An SU(N) antiferromagnet on a triangular prism

Each site has one of N colours A, B, …, and Pᵢⱼ swaps two sites. Enclose the lowest eigenvalue E₀ of
  (a) H = P₁₂ + P₁₃ + P₁₄ + P₂₃ + P₂₅ + P₃₆ + P₄₅ + P₄₆ + P₅₆, with N = 3
  (b) H = P₁₂ + P₁₃ + 3P₁₄ + P₂₃ + 3P₂₅ + 3P₃₆ + 3P₄₅ + 3P₄₆ + 3P₅₆, with N = 3
  (c) H = P₁₂ + P₁₃ + 3P₁₄ + P₂₃ + 3P₂₅ + 3P₃₆ + P₄₅ + P₄₆ + P₅₆, with N = 3
  (d) H = P₁₂ + P₁₃ + 2P₁₄ + P₂₃ + 2P₂₅ + 2P₃₆ + P₄₅ + P₄₆ + P₅₆, with N = 3

(a) Each swap is ±1, so E₀ ≥ −9. A group of sites is classified by Young diagrams of at most N rows, written by their row lengths. The sum of the swaps of a new site with the group equals the content of the new box, its column minus its row (Jucys and Murphy). Too few colours forbid the lowest contents. Split H into the left sides of
  (1/2)(P₁₂ + P₁₃ + P₁₄) ≥ −1: site 1's box has content at least 1 − N = −2
  (1/2)(P₁₂ + P₂₃ + P₂₅) ≥ −1: site 2's box has content at least −2
  (1/2)(P₁₃ + P₂₃ + P₃₆) ≥ −1: site 3's box has content at least −2
  (1/2)(P₁₄ + P₄₅ + P₄₆) ≥ −1: site 4's box has content at least −2
  (1/2)(P₂₅ + P₄₅ + P₅₆) ≥ −1: site 5's box has content at least −2
  (1/2)(P₃₆ + P₄₆ + P₅₆) ≥ −1: site 6's box has content at least −2
The shared terms add up: 1/2 + 1/2 = 1 for P₁₂, P₁₃, P₁₄, P₂₃, P₂₅, P₃₆, P₄₅, P₄₆, P₅₆. So E₀ ≥ −6.

For an upper bound, take the antisymmetric states of colours ABC on sites 1, 2 and 3; ABC on sites 4, 5 and 6. A swap is −1 within a group, and between groups its mean is the chance that the two colours agree. So ⟨H⟩ = −1 − 1 + 1/3 − 1 + 1/3 + 1/3 − 1 − 1 − 1 = −5.

Hence −6 ≤ E₀ ≤ −5, a gap of 13% of the trial energy's depth below the spectrum's mean (at 3). Numerically (uncertified) E₀ ≈ −5.6056, so the upper bound has 61% of the slack.

(b) Each swap is ±1, so E₀ ≥ −21. The swaps of two new sites with a group add up to their two contents minus their own swap, which must be 1 if their boxes share a row and −1 if they share a column. Split H into the left sides of
  P₁₂ + P₁₄ + P₂₅ + P₄₅ ≥ −2: adding 1 and 5 to {2, 4} gives at least 1 − 2 − 1 from (1, 1), −1 + 0 − 1 from (2)
  P₁₃ + P₁₄ + P₃₆ + P₄₆ ≥ −2: adding 1 and 6 to {3, 4} gives at least 1 − 2 − 1 from (1, 1), −1 + 0 − 1 from (2)
  P₂₃ + P₂₅ + P₃₆ + P₅₆ ≥ −2: adding 2 and 6 to {3, 5} gives at least 1 − 2 − 1 from (1, 1), −1 + 0 − 1 from (2)
  P₁₄ + P₄₅ + P₄₆ ≥ −2: site 4's box has content at least −2
  P₂₅ + P₄₅ + P₅₆ ≥ −2: site 5's box has content at least −2
  P₃₆ + P₄₆ + P₅₆ ≥ −2: site 6's box has content at least −2
Here 1 + 1 + 1 = 3 for P₁₄, P₂₅, P₄₅, P₃₆, P₄₆, P₅₆. So E₀ ≥ −12.

For an upper bound, take the antisymmetric states of colours ABC on sites 1, 2 and 3; ABC on sites 4, 5 and 6. So ⟨H⟩ = −1 − 1 + 3·(1/3) − 1 + 3·(1/3) + 3·(1/3) + 3·(−1) + 3·(−1) + 3·(−1) = −9.

Hence −12 ≤ E₀ ≤ −9, a gap of 19% of the trial energy's depth below the spectrum's mean (at 7). Numerically E₀ ≈ −11.4853, so the upper bound has 83% of the slack.

(c) Each swap is ±1, so E₀ ≥ −15. Split H into the left sides of
  P₁₂ + P₁₄ + P₂₅ + P₄₅ ≥ −2: adding 1 and 5 to {2, 4} gives at least 1 − 2 − 1 from (1, 1), −1 + 0 − 1 from (2)
  P₁₃ + P₁₄ + P₃₆ + P₄₆ ≥ −2: adding 1 and 6 to {3, 4} gives at least 1 − 2 − 1 from (1, 1), −1 + 0 − 1 from (2)
  P₂₃ + P₂₅ + P₃₆ + P₅₆ ≥ −2: adding 2 and 6 to {3, 5} gives at least 1 − 2 − 1 from (1, 1), −1 + 0 − 1 from (2)
  P₁₄ + P₂₅ + P₃₆ ≥ −3
Here 1 + 1 + 1 = 3 for P₁₄, P₂₅, P₃₆. So E₀ ≥ −9.

For an upper bound, take the antisymmetric states of colours AC on sites 1 and 4; AB on sites 2 and 5; BC on sites 3 and 6. So ⟨H⟩ = 1/4 + 1/4 + 3·(−1) + 1/4 + 3·(−1) + 3·(−1) + 1/4 + 1/4 + 1/4 = −15/2 = −7.5.

Hence −9 ≤ E₀ ≤ −7.5, a gap of 12% of the trial energy's depth below the spectrum's mean (at 5). Numerically E₀ ≈ −9.0000, so the upper bound has all of the slack.

(d) Each swap is ±1, so E₀ ≥ −12. Split H into the left sides of
  P₁₂ + P₁₄ + P₂₅ + P₄₅ ≥ −2: adding 1 and 5 to {2, 4} gives at least 1 − 2 − 1 from (1, 1), −1 + 0 − 1 from (2)
  P₁₃ + P₁₄ + P₃₆ + P₄₆ ≥ −2: adding 1 and 6 to {3, 4} gives at least 1 − 2 − 1 from (1, 1), −1 + 0 − 1 from (2)
  P₂₃ + P₂₅ + P₃₆ + P₅₆ ≥ −2: adding 2 and 6 to {3, 5} gives at least 1 − 2 − 1 from (1, 1), −1 + 0 − 1 from (2)
Here 1 + 1 = 2 for P₁₄, P₂₅, P₃₆. So E₀ ≥ −6.

For an upper bound, take the antisymmetric states of colours AC on sites 1 and 4; BC on sites 2 and 5; AB on sites 3 and 6. So ⟨H⟩ = 1/4 + 1/4 + 2·(−1) + 1/4 + 2·(−1) + 2·(−1) + 1/4 + 1/4 + 1/4 = −9/2 = −4.5.

Hence −6 ≤ E₀ ≤ −4.5, a gap of 18% of the trial energy's depth below the spectrum's mean (at 4). Numerically E₀ ≈ −6.0000, so the upper bound has all of the slack.